Pairing of 13 active electrons in shells of a cubic grain: quasi-spin bounds

Above two frozen levels, the model keeps five levels at ε = 0, 2, 3, 5, 8 (in model units), with room for 3, 3, 1, 6, 3 time-reversed pairs. Of the 13 electrons, one in level 2 stays unpaired (seniority 1), and its fixed energy 2 is left out. With p_j pairs in level j, and S₊ = Σ S_j₊ creating a pair in any state,
H = 4 p₂ + 6 p₃ + 10 p₄ + 16 p₅ − G S₊S₋, G = 1.5.
Bound the lowest energy E in this sector.

Bounds are rounded outwards (lower ones down, upper ones up), and the terms that go into them to the safe side. Gaps come from the printed numbers, unless stated otherwise.

Blocking leaves Ω = 3, 2, 1, 6, 3 places for 6 pairs. The levels are quasi-spins 3/2, 1, 1/2, 3, 3/2, with S_j₊S_j₋ = p_j(Ω_j − p_j + 1). The Fermi sea p = (3, 2, 1, 0, 0) gives E ≤ 14 − 1.5·(3·1 + 2·1 + 1·1) = 5. The total quasi-spin is ≤ 15/2, so its Casimir gives S₊S₋ ≤ 6·10 = 60 and E ≥ 14 − 1.5·60 = −76. The state φ that attains 60 fills each level to 2/5, and has energy (2/5)·122 − 90 ≤ −41.2.

Pair vibrations (RPA). Close the lowest three levels, with six pairs and energy 14. Let b = S_j₋/√Ω_j above and S_j₊/√Ω_j below. Then b†b is at most the number of excitations and [b, b†] ≤ 1, so Bogoliubov's sum of squares for true bosons, if stable, still bounds H from below. Give the bosons the coupling 0.22, and bound the other 1.28 of G by the Casimir. The modes solve
3/z + 2/(z − 4) + 1/(z − 6) + 6/(10 − z) + 3/(16 − z) = 1/0.22.
At z = 6.86 the left side is at most 0.438 + 0.700 + 1.163 + 1.911 + 0.329 < 1/0.22, so this chemical potential is stable, and the roots below that are ≤ 0.67, 4.62 and 6.86. Their shifts from the closed levels give the zero-point energy, so E ≥ 14 − (0.67 − 0) − (4.62 − 4) − (6.86 − 6) − 1.28·60 ≥ −65.0.

Schur complement. The state φ draws 6 of 15 places without replacement, so its energy variance is (6·9/14)·[1436/15 − (122/15)²] ≤ 114.11. Orthogonal to φ the quasi-spin is ≤ 13/2, so S₊S₋ ≤ 5·9 and H ≥ 14 − 1.5·45 = −53.5. The lower root of (−41.2 − E)(−53.5 − E) = 114.11 gives E ≥ −59.7.

Two-level pieces. Write H as a sum of four pieces, each with one step of the spectrum and a share of G, so that E is at least the sum of their minima. With q pairs above level k, a piece is tridiagonal in q, for two quasi-spins that Perron–Frobenius makes maximal.
k | piece | quasi-spins | q | lowest ≥
1 | 4 q − 0.375 S₊S₋ | 3/2, 6 | 3 to 6 | −5.13
2 | 2 q − 0.225 S₊S₋ | 5/2, 5 | 1 to 6 | −6.56
3 | 4 q − 0.465 S₊S₋ | 3, 9/2 | 0 to 6 | −15.68
4 | 6 q − 0.435 S₊S₋ | 6, 3/2 | 0 to 3 | −21.68
Piece 1 has diagonal (−0.375, 1, 3.875, 8.25) and off-diagonal −0.375·(√108, √160, √126). Shifted by 5.13, its pivots are 4.76, 2.94, 1.34, 0.17 > 0.
Piece 2 has diagonal (−1.375, −1.85, −1.425, −0.1, 2.125, 5.25) and off-diagonal −0.225·(√90, √192, √252, √240, √150). Shifted by 6.56, its pivots are 5.19, 3.83, 2.60, 1.55, 0.844, 2.8 > 0.
Piece 4 has diagonal (−18.27, −12.705, −5.4, 3.645) and off-diagonal −0.435·(√126, √160, √108). Shifted by 21.68, its pivots are 3.41, 1.98, 1.01, 5.2 > 0.
Summing all four, E ≥ −49.05.

Barta. No off-diagonal element of H is positive, so E is at least the least local energy Hψ/ψ of any ψ > 0. With the amplitude Π x_j^p_j on each placement of the 6 pairs, Hψ/ψ = Σ 2ε_j p_j − G[6 + (Σ p_j/x_j)(Σ (Ω_j − p_j) x_j)]. For x = 1, 0.87, 0.796, 0.643, 0.517, the five lowest of the 82 fillings p and the highest are
(0, 0, 0, 3, 3): 78 − 1.5·(6 + 10.4684·7.465) ≥ −48.22
(0, 0, 0, 6, 0): 60 − 1.5·(6 + 9.3313·7.087) ≥ −48.20
(3, 2, 1, 0, 0): 14 − 1.5·(6 + 6.5552·5.409) ≥ −48.19
(3, 2, 0, 1, 0): 18 − 1.5·(6 + 6.8541·5.562) ≥ −48.19
(3, 0, 0, 3, 0): 30 − 1.5·(6 + 7.666·6.016) ≥ −48.18
(0, 2, 1, 0, 3): 62 − 1.5·(6 + 9.3579·6.858) ≥ −43.27
So E ≥ −48.22.

The projected BCS state (S₁₊ + 0.83 S₂₊ + 0.76 S₃₊ + 0.63 S₄₊ + 0.49 S₅₊)⁶|blocked⟩/6! has a squared norm of about 92.1, the t⁶ coefficient of (1 + t)³ (1 + 0.6889 t)² (1 + 0.5776 t) (1 + 0.3969 t)⁶ (1 + 0.2401 t)³. It has ⟨p⟩ ≈ 1.77, 0.983, 0.444, 2.09, 0.714 and, from unrounded values, Σ 2ε_j⟨p_j⟩ ≤ 38.8892 and ⟨S₊S₋⟩ ≥ 56.73911, so E ≤ 38.8892 − 1.5·56.73911 ≤ −46.219. Barta's least and greatest local energies Hψ/ψ for a converged ψ > 0 (82 components, 20 ms) give −46.224 ≤ E ≤ −46.223, with ⟨p⟩ ≈ 1.77, 0.984, 0.442, 2.09, 0.714. That upper bound is a gain of 51.223 on the sea, of which this projected state misses 0.0078%.

The column G = 1.5 gives the gap from each lower bound above to −46.223, as a share of that gain. The other two use their own gains, and retuned, unrounded bounds.
method | G = 0.375 | G = 1.5 | G = 6 | time
Casimir | 682% | 58% | 12% | <1 ms
bosons | 248% | 37% | 7.7% | 0.1 s
Schur | 600% | 26% | 0.25% | <1 ms
two-level pieces | 114% | 5.5% | 0.26% | 50 ms
Barta | 98% | 3.9% | 0.19% | 20 ms